Two qubits with antisymmetric exchange, and one mode with transverse coupling

With Pauli matrices X, Y, Z and an untruncated oscillator a, in units of a's quantum,
H = 0.5(Z₁ + Z₂) + 0.5(X₁Z₂ − Z₁X₂) + a†a + 0.4(X₁ + X₂)(a + a†).
Bound the ground energy E from below, by sums of squares and by constraints on the ground state's moments.

Bounds are rounded outwards (lower ones down, upper ones up). Gaps and percentages come from the printed numbers, unless stated otherwise.

H is real. A Ritz state with up to 8 quanta gives E ≤ −1.57695366, which is S ≈ 0.163 below the uncoupled level at −1.414. Dropping the square A†A with A = 0.4(X₁ + X₂) + a leaves −0.32 + 0.5(Z₁ + Z₂) − 0.32X₁X₂ + 0.5(X₁Z₂ − Z₁X₂), so E ≥ −1.7700, a gap of 1.2 S.

Any other squares A†A may be dropped too, if what remains acts on the qubits alone. Letting A combine a, a† and qubit operators of the same symmetry gives −1.5826, closing 97% of that gap. Further terms in A, the best pair first, with the runners-up in brackets:
X₁X₂a and X₁X₂a†: −1.57737, 99.8% closed (in their place, the pair with Y₁Y₂a would reach about −1.57841 and that with Z₁Z₂a −1.57841).

Pruned and rounded, such a certificate is H = R + Σ Qᵢⱼvᵢ†vⱼ, with Q positive semidefinite and given by its lower triangle:
v = (X₁, iY₁, X₂, iY₂, iX₁Y₂, iY₁X₂, a, a†),
Q = [0.218; −0.119, 0.08; 0.217, −0.119, 0.218; −0.119, 0.079, −0.119, 0.08; −0.119, 0.079, −0.119, 0.079, 0.08; 0.119, −0.079, 0.119, −0.079, −0.079, 0.08; 0.298, −0.079, 0.298, −0.079, −0.079, 0.079, 0.913; 0.102, −0.079, 0.102, −0.079, −0.079, 0.079, 0, 0.087].
Expanding reproduces H's terms with oscillators, here up to adjoints:
X₁a: 0.298 + 0.102 = 0.4
X₂a: 0.298 + 0.102 = 0.4
a†a: 0.913 + 0.087 = 1
iY₁a: 0.079 − 0.079 = 0
iY₂a: 0.079 − 0.079 = 0
iX₁Y₂a: 0.079 − 0.079 = 0
iY₁X₂a: −0.079 + 0.079 = 0
What remains is R = −0.843 − 0.158(X₁ − X₂) + 0.262(Z₁ + Z₂) − 0.434X₁X₂ + 0.262(X₁Z₂ − Z₁X₂) − 0.158(Y₁Y₂ − Z₁Z₂), whose lowest eigenvalue gives E ≥ −1.594. This short version closes 91% of the first gap.

Allowing every A that is linear in the oscillator is the same as minimizing ⟨H⟩ over moments of degree 2 with all ⟨A†A⟩ ≥ 0, and gives −1.576989. An eigenstate also has ⟨[H, O]⟩ = 0, which that optimum violates. Of the most violated cases, these four gain most, with shares from unrounded bounds:
[H, X₁X₂a²] = −0.8(X₁a + X₂a) − i(Y₁a² − Y₂a²) − 2X₁X₂a² + i(X₁Y₂a² + Y₁X₂a²) has the mean −6.0e-4. Imposed alone, it closes under 1% of what is left.
[H, X₂a] = −0.4 − 0.4X₁X₂ − X₂a + iY₂a + iX₁Y₂a has the mean 2.6e-4. Imposed alone, it closes under 1% of what is left.
[H, X₁a] = −0.4 − 0.4X₁X₂ − X₁a + iY₁a − iY₁X₂a has the mean 2.6e-4. Imposed alone, it closes under 1% of what is left.
[H, X₁a²] = −0.8a − 0.8X₁X₂a − 2X₁a² + iY₁a² − iY₁X₂a² has the mean 3.0e-4. Imposed alone, it closes under 1% of what is left.
A ground state has ⟨O†[H, O]⟩ ≥ 0 as well, since O cannot lower its energy. One case limits the fourth moment:
O = a²: ⟨0.8(X₁a†²a + X₂a†²a) + 2a†²a²⟩ ≤ 0.

In the table O runs over the products whose commutator fits the degree, and ⟨Oᵢ†[H, Oⱼ]⟩ is a positive matrix.
constraints | moments | lower bound | gap/S | time
degree 2: squares | 51 | −1.576989 | 2.2e-4 | 10 ms
and [H, O] | 51 | −1.576974 | 1.2e-4 | 10 ms
and O†[H, O] | 51 | −1.576974 | 1.2e-4 | 30 ms
degree 4: squares alone | 125 | −1.576989 | 2.2e-4 | 30 ms
and O†[H, O] for O = a² | 125 | −1.5769571 | 2.1e-5 | 30 ms
and [H, O] | 125 | −1.5769554 | 1.1e-5 | 40 ms
and O†[H, O] | 125 | −1.57695367* | 6.1e-8 | 0.1 s
*Proved, but the solver was too inaccurate to tell whether these constraints give more.
Squares of degree 4 alone gain nothing, as their quartic terms cannot cancel. The solver's residuals are bounded with the ground state's ‖aᵏψ‖ ≤ 0.8ᵏ, which follows from taking those powers for O. Maximizing ⟨H⟩ under the last row's constraints gives E ≤ −1.5769536 with no trial state.

With ⟨H⟩ held below the Ritz bound, the sixth row encloses these moments of the equal mixture of ground states:
moment | first row's optimum (uncertified) | proved
⟨Z₁⟩ | −0.645 | [−0.6453, −0.6452]
⟨Z₂⟩ | −0.645 | [−0.6453, −0.6452]
⟨X₁Z₂⟩ | −0.645 | [−0.6453, −0.6452]
⟨Z₁X₂⟩ | 0.645 | [0.6452, 0.6453]
⟨X₁a⟩ | −0.251 | [−0.2511, −0.2510]
⟨X₂a⟩ | −0.251 | [−0.2511, −0.2510]
⟨a²⟩ | 0.201 | [0.2008, 0.2009]
⟨a†a⟩ | 0.115 | [0.1152, 0.1153]